Proving the ground-state spin of a seven-site cluster with 13 bonds as the repulsion varies

The seven sites have one orbital each, and the 13 bonds are 1–2–3–4–5–6, 1–5, 2–4, 2–6, 2–7, 3–5, 3–6, 3–7 and 5–7. The Hamiltonian is H = −t Σ hᵢⱼ + U Σ nᵢ↑nᵢ↓ + V Σ (nᵢ − 1)(nⱼ − 1), where hᵢⱼ = Σσ (c†ᵢσ cⱼσ + h.c.) hops along a bond. Here t = 1 and V = 1 on the bonds, so energies are in units of t.

E(S) is the finite model's lowest energy with six electrons and total spin S. Which spin is lowest at each point of 1.5 ≤ U ≤ 4?

Lower bounds are rounded down, intervals where the spin is proved are rounded inwards, and those that contain a crossing outwards. Percentages come from the printed intervals.

The one-electron levels are −3.956, −0.361, 0 (three times), 1.486 and 2.830, so six free electrons leave an open shell, with two in the three orbitals at 0. Values on a grid prove nothing in between, but each E is a minimum of functions linear in U, and so is concave. It therefore lies above the chord through any two lower bounds, between their points, and below the straight line ⟨H(U)⟩ of any one trial state, whose slope is that state's number of doubly occupied sites. The lower bounds below come from verified Cholesky factorizations (the numbers of multiplets are 490 for S = 0 and 588 for S = 1; 1.4 s in all), and the lines from the lowest state at each point, rounded upwards.

U | E(0) ≥ | line above E(0) | E(1) ≥ | line above E(1) | other spins ≥
1.5 | −9.3179 | −12.391 + 2.0488U | −8.4591 | −10.5832 + 1.4162U | −7.7897
2.5 | −7.3917 | −11.9164 + 1.81U | −7.2388 | −8.4969 + 0.5033U | −7.2127
2.65 | −7.1227 | −11.8325 + 1.7774U | −7.1642 | −8.4657 + 0.4912U | −7.1325
2.8 | −7.0359 | −8.3822 + 0.4809U | −7.0914 | −8.4334 + 0.4793U | −7.0541
3 | −6.9414 | −8.3339 + 0.4643U | −6.9971 | −8.3887 + 0.464U | −6.9521
4 | −6.5155 | −8.0753 + 0.39U | −6.5691 | −8.1452 + 0.3941U | −6.4869

The lines above E(1) from U = 3 and 4 meet at U ≈ 3.48355, at a height of −6.7723. The nearest rival chord, under E(0), is at −6.7355 there and clears both ends too, so S = 1 on that whole interval. Between U = 2.5 and 2.65, the chord under E(1) minus the line −11.9164 + 1.81U above E(0) goes from 0.1526 to −0.0443, which gives S = 0 from 2.5 up to 2.616. Between U = 2.65 and 2.5, the chord under E(0) minus the line −8.4657 + 0.4912U above E(1) goes from 0.04132 to −0.1540, which gives S = 1 from 2.65 down to 2.6183. The points were chosen one at a time, each near the middle of a long stretch that was still open. Using every interval's chords and the lines from its two ends, they decide this much:

point added | proved | share of the range left open
1.5 and 4 | S = 0 on (1.5, 2.16); S = 1 on (3.93, 4) | 71%
3 | S = 0 on (1.5, 2.29); S = 1 on (2.96, 4) | 27%
2.5 | S = 0 on (1.5, 2.61); S = 1 on (2.88, 4) | 11%
2.8 | S = 0 on (1.5, 2.61); S = 1 on (2.73, 4) | 4.8%
2.65 | S = 0 on (1.5, 2.6173); S = 1 on (2.6183, 4) | 0.040%

The singlet and the triplet cross somewhere in 2.6173 ≤ U ≤ 2.6183. At U = 2.65 their lines' slopes are 1.7774 and 0.4912, so raising U favours the triplet.